Band bottom of an orthorhombic array of antidots with space group Pnma

A particle in the infinite continuum has H = −∇²/(4π²) + V. The cell is spanned by perpendicular vectors of lengths 1, 1.25 and 1.5. With centres in fractional coordinates, V = 6 in balls of radius 0.31 centred at (0.2, 3/4, 0.1), (0.3, 1/4, 0.6), (0.7, 3/4, 0.4) and (0.8, 1/4, 0.9); and V = 0 elsewhere. Bound its least energy E₀.

Bounds are rounded outwards (lower ones down, upper ones up), and each term in a sum's upper bound is rounded up. Percentage widths come from the printed numbers.

The balls fill f = 4×(4π/3)×0.31³/1.875 ≈ 0.2662 of the cell. So ⟨V⟩ ≈ 1.597, its variance is σ² ≈ 7.032, and 0 ≤ E₀ ≤ 1.60. Wave vectors are listed in the reciprocal basis, so exp(2πi G·r) is periodic for integers G = (h, j, l), and |G|² = h² + 0.64j² + (4/9)l². The ground state is periodic, and every wave but the constant has kinetic energy t = |G|² ≥ 4/9. Temple's bound fails, since 4/9 doesn't exceed ⟨V⟩. Capping all those t at 4/9 lowers H to 4/9 + V minus 4/9 times the projector on the constant. So E is a lower bound if 4/9 + V − E is positive, with harmonic mean at least 4/9. At E = 0.11 that mean is 1/(0.2662/(4/9 + 5.89) + 0.7338/(4/9 − 0.11)) ≈ 0.447.

The Fourier coefficients are V(G) = V f F S, where F = 3(sin x − x cos x)/x³ at x = 2π|G| × radius, and S is the mean of exp(−2πi G·r) over the centres. Let w sum |V(G)|² over a set of equivalent G, so that by Parseval the w total σ². Among the first shells, it vanishes for (0, 0, 1), (0, 1, 0), (1, 0, 0) and (1, 1, 0). Off the constant, H ≥ t, so by the Schur complement any E below 4/9 with Σ w/(t − E) ≤ ⟨V⟩ − E is a lower bound. Try E = −0.92, with F and w calculated from unrounded values:

G | count | t | x | F | S | w | w/(t + 0.92) ≤
(0, 1, 1) | 4 | 244/225 | 2.03 | 0.645 | 0.588 | 1.465 | 0.731
(1, 0, 1) | 4 | 13/9 | 2.34 | 0.549 | 0.25 | 0.192 | 0.082
(0, 0, 2) | 2 | 16/9 | 2.60 | 0.469 | 0.309 | 0.107 | 0.040
(1, 1, 1) | 8 | 469/225 | 2.81 | 0.403 | 0.769 | 1.9585 | 0.652

The remaining 3.3095, or 47% of σ², has t ≥ 544/225 and adds at most 0.992. The total, 2.497, is under ⟨V⟩ − E ≥ 2.517, so E₀ ≥ −0.92, which is worse than 0.11, and even than min V.

Now keep all waves below t = Λ, and write [g] for a function's matrix in them. Schur's bound subtracts ([V²] − [V]²)/(Λ − E) from [V]. Capping the kinetic energy at Λ replaces [V] by [1/(Λ + V − E)]⁻¹ − Λ + E, since a positive g is at least [1/g]⁻¹. Either way, E is a lower bound if t plus that matrix has no eigenvalue below E.

waves | Λ | Ritz (upper) | Schur | capped | width/(⟨V⟩ − E₀) | time
1 | 4/9 | 1.60 | −1.70 | 0.11 | 136% | 3 ms
15 | 1.64 | 0.84 | −0.74 | 0.32 | 47% | 4 ms
51 | 3.56 | 0.55 | 0.19 | 0.41 | 13% | 6 ms
151 | 7.20 | 0.522 | 0.416 | 0.460 | 5.6% | 26 ms
405 | 13.8 | 0.504 | 0.471 | 0.479 | 2.3% | 0.2 s
961 | 25.3 | 0.4981 | 0.4870 | 0.4884 | 0.88% | 2.3 s

So 0.4884 ≤ E₀ ≤ 0.4981. The table's percentages take ⟨V⟩ − E₀ as 1.0989. From 151 waves on, the width falls about as Λ^−1.5. The Ritz state has kinetic energy 0.34, and 2.6% of its weight in the balls, which fill 27%.

Second-order perturbation theory has Σw/t ≈ 1.351 + 0.133 + 0.060 + 0.940, plus at most 1.369. Its energy, in [−2.26, −0.88], is provably too low.

At other strengths:

V scaled by | ⟨V⟩ | capped, one wave | E₀ from 405 waves
−1 | −1.60 | −5.69 | [−4.369, −4.312]
0.25 | 0.40 | 0.09 | [0.258, 0.262]
1 | 1.60 | 0.11 | [0.479, 0.504]
4 | 6.39 | 0.11 | [0.619, 0.710]